Barta's bound for the XXZ model on an 8-site fragment of the face-centred cubic lattice

For 8 spins 1/2, H = Σ (−SᵢˣSⱼˣ − SᵢʸSⱼʸ + 0.5 SᵢᶻSⱼᶻ) over 13 bonds: 1–3, 1–5, 1–7, 2–4, 2–6, 3–5, 3–7, 3–8, 4–6, 4–8, 5–7, 5–8, 6–8. Bound the lowest energy E with total Sᶻ = 0, and the step from E to the lowest energy with Sᶻ = 1.

Bounds are rounded outwards (lower ones down, upper ones up) unless marked “about”, and the stars' minima are rounded down. Errors and the step's range come from the printed bounds.

Every exchange element is −1/2, though the graph has odd loops, so E ≥ min Hψ/ψ for any ψ > 0 on the 70 configurations with 4 spins down. If a counts antiparallel bonds, ψ = 1 has Hψ/ψ = 1.625 − 0.75a. As a is at most 10 and averages 13×2×4×4/(8×7) = 52/7, −5.875 ≤ E ≤ −3.946.

Take ψ = tᵃ with t = 1.16. Exchanging an antiparallel bond's spins adds −½t^(the change in a) to the diagonal energy. The worst configuration at each a:
a | configurations | down spins of the worst | Hψ/ψ
10 | 2 | {3,4,5,6} | −0.875 − ½(6t⁻¹ + 2t⁻³ + 2t⁻⁴) ≥ −4.655
9 | 12 | {1,3,4,6} | −0.625 − ½(t + 2 + 5t⁻¹ + t⁻²) ≥ −4.732
8 | 26 | {1,4,6,7} | −0.375 − ½(6t + 2t⁻¹) ≥ −4.718
7 | 16 | {1,2,4,7} | −0.125 − ½(t³ + 5t + 1) ≥ −4.306
6 | 8 | {1,2,3,7} | 0.125 − ½(t⁴ + 4t + 1) ≥ −3.601
5 | 4 | {1,2,4,6} | 0.375 − ½(2t³ + 2t + 1) ≥ −2.846
2 | 2 | {1,3,5,7} | 1.125 − ½(2t⁴) ≥ −0.686
So E ≥ −4.732. Raising t worsens the row a = 8, and lowering it a = 9. Numerically, those values of a hold 43% and 36% of the true state's weight.

For comparison, a star of d bonds with Sᶻ = m has its lowest level at −Δ/4 − ½√((d+1)²/4 + (Δ² − 1)m²) if |m| ≤ (d − 1)/2, where Δ = 0.5 is the zz coupling. Its polarized states, at Δd/4, lie higher. H is half the sum of the stars of 2, 3 and 4 bonds around every site, with the minima −0.125 − ½√(1.5² − 0.75×0.5²), −0.125 − 4/4 and −0.125 − ½√(2.5² − 0.75×0.5²), so E ≥ ½(−0.844 − 4×1.125 − 3×1.357) = −4.7075.

The eigenvector certifies −4.42776 ≤ E ≤ −4.42775. Barta's and Rayleigh's bounds, each optimized, with parameters counted after symmetry and errors relative to that upper end:
  tᵃ (1 parameter): −4.725 (6.7%) and −4.333 (2.1%)
  a factor per bond (7 parameters): −4.482 (1.2%) and −4.42756 (0.0043%)
  + pairs at distance 2 (8 parameters): −4.473 (1.0%) and −4.42770 (0.0011%)
  + all pairs (8 parameters): −4.473 (1.0%) and −4.42770 (0.0011%)
Rayleigh's best t is about 1.330, and at its unrounded value Barta's bound is about −5.1.

With 3 spins down, such functions give [−4.056, −4.03337]. So by them alone the step lies between −4.056 + 4.4277 = 0.3717 and −4.03337 + 4.473 = 0.43963. That sector's eigenvector certifies [−4.03366, −4.03365], and the two eigenvectors narrow the difference to [0.39409, 0.39411].